Bazley's bounds for two particles in a two-dimensional trap, with Lorentzian repulsion

Two particles in ℝ² have H = ½(p₁² + p₂² + r₁² + r₂²) + V in oscillator units, with V = 3/(1 + r²) at distance r. E is the second level with relative angular momentum 1 (as for polarized fermions) and an unexcited centre of mass.

Bounds are rounded outwards (lower ones down, upper ones up). Gaps come from the printed numbers.

Write the state as f(r) times the free r exp(−r²/4). On f, H = 3 + K + V, and means ⟨…⟩ have the weight r³ exp(−r²/2). Here Krᵏ = k rᵏ − k(k + 2) rᵏ⁻², so Kr² = −8 + 2r² and Kr⁴ = −24r² + 4r⁴. ⟨Krᵏ⟩ = 0 gives ⟨r²⟩ = 4, ⟨r⁴⟩ = 24, ⟨r⁶⟩ = 192, ⟨r⁸⟩ = 1920 and ⟨r¹⁰⟩ = 23040.

K has eigenfunctions f₀ = 1, f₁ = 1 − (1/4)r² and f₂ = 1 − (1/2)r² + (1/24)r⁴, at 0, 2 and 4, and ⟨f₁²⟩ = ⟨1 − (1/2)r² + (1/16)r⁴⟩ = 1 − 2 + 3/2 = 1/2 and ⟨f₂²⟩ = ⟨1 − r² + (1/3)r⁴ − (1/24)r⁶ + (1/576)r⁸⟩ = 1 − 4 + 8 − 8 + 10/3 = 1/3. If P projects on the first n, Schwarz's inequality gives Bazley's V ≥ P(PV⁻¹P)⁻¹P. K plus this smaller operator is an n × n matrix with all other levels untouched, so its levels are lower bounds. V⁻¹ = (1 + r²)/3 needs
⟨f₀|1 + r²|f₀⟩ = ⟨1 + r²⟩ = 1 + 4 = 5
⟨f₀|1 + r²|f₁⟩ = ⟨1 + (3/4)r² − (1/4)r⁴⟩ = 1 + 3 − 6 = −2
⟨f₁|1 + r²|f₁⟩ = ⟨1 + (1/2)r² − (7/16)r⁴ + (1/16)r⁶⟩ = 1 + 2 − 21/2 + 12 = 9/2
⟨f₀|1 + r²|f₂⟩ = ⟨1 + (1/2)r² − (11/24)r⁴ + (1/24)r⁶⟩ = 1 + 2 − 11 + 8 = 0
⟨f₁|1 + r²|f₂⟩ = ⟨1 + (1/4)r² − (7/12)r⁴ + (5/32)r⁶ − (1/96)r⁸⟩ = 1 + 1 − 14 + 30 − 20 = −2
⟨f₂|1 + r²|f₂⟩ = ⟨1 − (2/3)r⁴ + (7/24)r⁶ − (23/576)r⁸ + (1/576)r¹⁰⟩ = 1 − 16 + 56 − 230/3 + 40 = 13/3.
Normalized, V⁻¹ ≈ [[1.667, −0.9428, 0], [−0.9428, 3.000, −1.633], [0, −1.633, 4.333]], which is inverted before rounding.
For n = 2, inverting and adding K gives [[0.7297, 0.2293], [0.2293, 2.4054]], with second eigenvalue 1.56755 + √(0.83785² + 0.2293²) ≈ 2.436 < 4, so E − 3 ≥ 2.436.
For n = 3, inverting and adding K gives [[0.773, 0.306, 0.115], [0.306, 2.540, 0.204], [0.115, 0.204, 4.307]], with second eigenvalue 2.564 < 6, so E − 3 ≥ 2.563.

Rayleigh–Ritz in the same functions gives upper bounds. Here are the bounds on E − 3, with gaps relative to V's shift of this level, about 0.626.
n | lower | upper | gap
2 | 2.436 | 2.721 | 46%
3 | 2.563 | 2.637 | 12%
4 | 2.600 | 2.629 | 4.6%
8 | 2.6237 | 2.6257 | 0.32%
16 | 2.625490 | 2.625550 | 0.0096%
32 | 2.62554740 | 2.62554789 | 7.8×10⁻⁵%
Inner projections and Rayleigh–Ritz on 12 powers of r, odd ones included (70 ms), give 2.625547841 ≤ E − 3 ≤ 2.625547880. Altogether 5.625547841 ≤ E ≤ 5.625547880.